A four-state model of the dipole moment μ_z of hypofluorous acid, bounded by hand

Hypofluorous acid, HOF, lies in the yz plane, with z pointing from O to F and H on the +y side. It has O–H = 0.97 Å, O–F = 1.42 Å and ∠HOF = 98°. Take the Coulomb Hamiltonian Ĥ of 14 electrons (4 more are frozen) in 9 orbitals: 3a′² 4a′² 5a′² 1a″² 6a′² 7a′² 2a″² of Hartree–Fock (RHF) in cc-pVDZ, and the 2 virtual combinations closest to the STO-3G space. A is the dipole moment μ_z, Σqz over all charges q, about the centre of nuclear charge (in D).

Keep only the RHF determinant Φ and the normalized parts 6a′² → 8a′² of ĤΦ, 6a′ → 8a′ of AΦ and 6a′ 7a′ → 8a′² of ĤΦ. In that order, rounding defines a finite model. With rows separated by semicolons, the energy above Φ's, in 0.01 Eh, is
H = [0, 18, 0, 9; 18, 110, 14, 0; 0, 14, 66, −4; 9, 0, −4, 94],
and A = −1.168 + 0.1B, with
B = [0, 0, 40, 0; 0, 32, 40, −17; 40, 40, 16, 12; 0, −17, 12, 21].
Enclose ⟨B⟩ in the lowest eigenvector ψ of H, whose eigenvalue is E₀. Bounds are rounded outwards.

The bounds on s² and 2sΔ, and the second proof's energy U, are rounded up before they are used. Widths and the percentage come from the printed numbers.

Without its first row and column, H has Gershgorin discs that start at 110 − 14 = 96, 66 − 14 − 4 = 48 and 94 − 4 = 90. By interlacing, its second eigenvalue is at least β = 48. The discs of B give −76 ≤ B ≤ 108. A trial vector with mean energy U and variance σ² is within an angle of ψ whose sine s obeys s² ≤ σ²/(σ² + (β − U)²). If B has mean b and variance Δ² in it, splitting ψ along and across it gives b − 2sΔ − s²(b + 76) ≤ ⟨B⟩ ≤ b + 2sΔ + s²(108 − b).

Φ itself has U = b = 0, σ² = 18² + 9² = 405 and Δ² = 40² = 1600. So s² ≤ 405/(405 + 48²) ≈ 0.150, 2sΔ ≤ 31.0, and ⟨B⟩ lies in [−43, 48].

First-order perturbation theory gives (1, −18/110, 0/66, −9/94), and 20 times that rounds to v = (20, −3, 0, −2). Then v·v = 413, Hv = (−72, 30, −34, −8) and Bv = (0, −62, 656, 9), so U = −1514/413 ≈ −3.66586, σ² = 7304/413 − U² ≈ 4.2467, b = 168/413 ≈ 0.407 and Δ² = 434261/413 − b² ≈ 1051. So s² ≤ 4.2467/(4.2467 + 51.666²) ≈ 0.00159, 2sΔ ≤ 2.59, and ⟨B⟩ lies in [−2.4, 3.2].

Correcting each entry but the first by its residual over H_ii − U gives (20, −3 − 19/113.7, 34/69.7, −2 + 15.3/97.7), and 5 times that rounds to v = (100, −16, 2, −9). Then v·v = 10341, Hv = (−369, 68, −56, 46) and Bv = (80, −279, 3284, 107), so U = −38514/10341 ≈ −3.724398, σ² = 146037/10341 − U² ≈ 0.25099, b = 18069/10341 ≈ 1.747 and Δ² = 10880346/10341 − b² ≈ 1049. So s² ≤ 0.25099/(0.25099 + 51.724²) ≈ 9.39×10⁻⁵, 2sΔ ≤ 0.628, and ⟨B⟩ lies in [1.1, 2.4].

A second proof needs no gap. If H + λB − L is positive, its mean in ψ gives λ⟨B⟩ ≥ L − E₀ ≥ L − U, with U = −3.7243 from the last v. Each L is just under the lowest eigenvalue of H + λB, found numerically, at the best of 12 round λ of each sign. For λ = 0.02 and L = −3.6902 that matrix is [3.6902, 18, 0.8, 9; 18, 114.3302, 14.8, −0.34; 0.8, 14.8, 70.0102, −3.76; 9, −0.34, −3.76, 98.1102]. Eliminating from the last row up, exactly but shown rounded, leaves [2.8646, 18.03119, 1.14492; 18.03119, 114.32902, 14.78697; 1.14492, 14.78697, 69.8661], then [2.84584, 17.78887; 17.78887, 111.1994], and finally 2.84584 − 17.78887²/111.1994 ≈ 0.0001. All pivots are positive, so ⟨B⟩ ≥ (−3.6902 + 3.7243)/0.02 = 1.705.

For λ = −0.02 and L = −3.7786 that matrix is [3.7786, 18, −0.8, 9; 18, 113.1386, 13.2, 0.34; −0.8, 13.2, 69.4586, −4.24; 9, 0.34, −4.24, 97.3586]. Eliminating from the last row up, exactly but shown rounded, leaves [2.94662, 17.96857, −0.40805; 17.96857, 113.13741, 13.21481; −0.40805, 13.21481, 69.27395], then [2.94422, 18.04641; 18.04641, 110.61654], and finally 2.94422 − 18.04641²/110.61654 ≈ 6×10⁻⁵. All pivots are positive, so ⟨B⟩ ≤ (−3.7786 + 3.7243)/(−0.02) = 2.715.

The second proof's interval is 1.3 times narrower than the first proof's best. Together they put ⟨B⟩ in [1.705, 2.4], and this model's ⟨A⟩ in [−0.9975, −0.928] D. Diagonalization (uncertified) gives E₀ = −3.7280, a second eigenvalue of 61.7 against β = 48, and ⟨B⟩ = 2.211, of whose size the width is 31%. With all ¹A′ states of these orbitals, ⟨A⟩ would be −0.85; the bounds cover neither the truncation nor the rounding.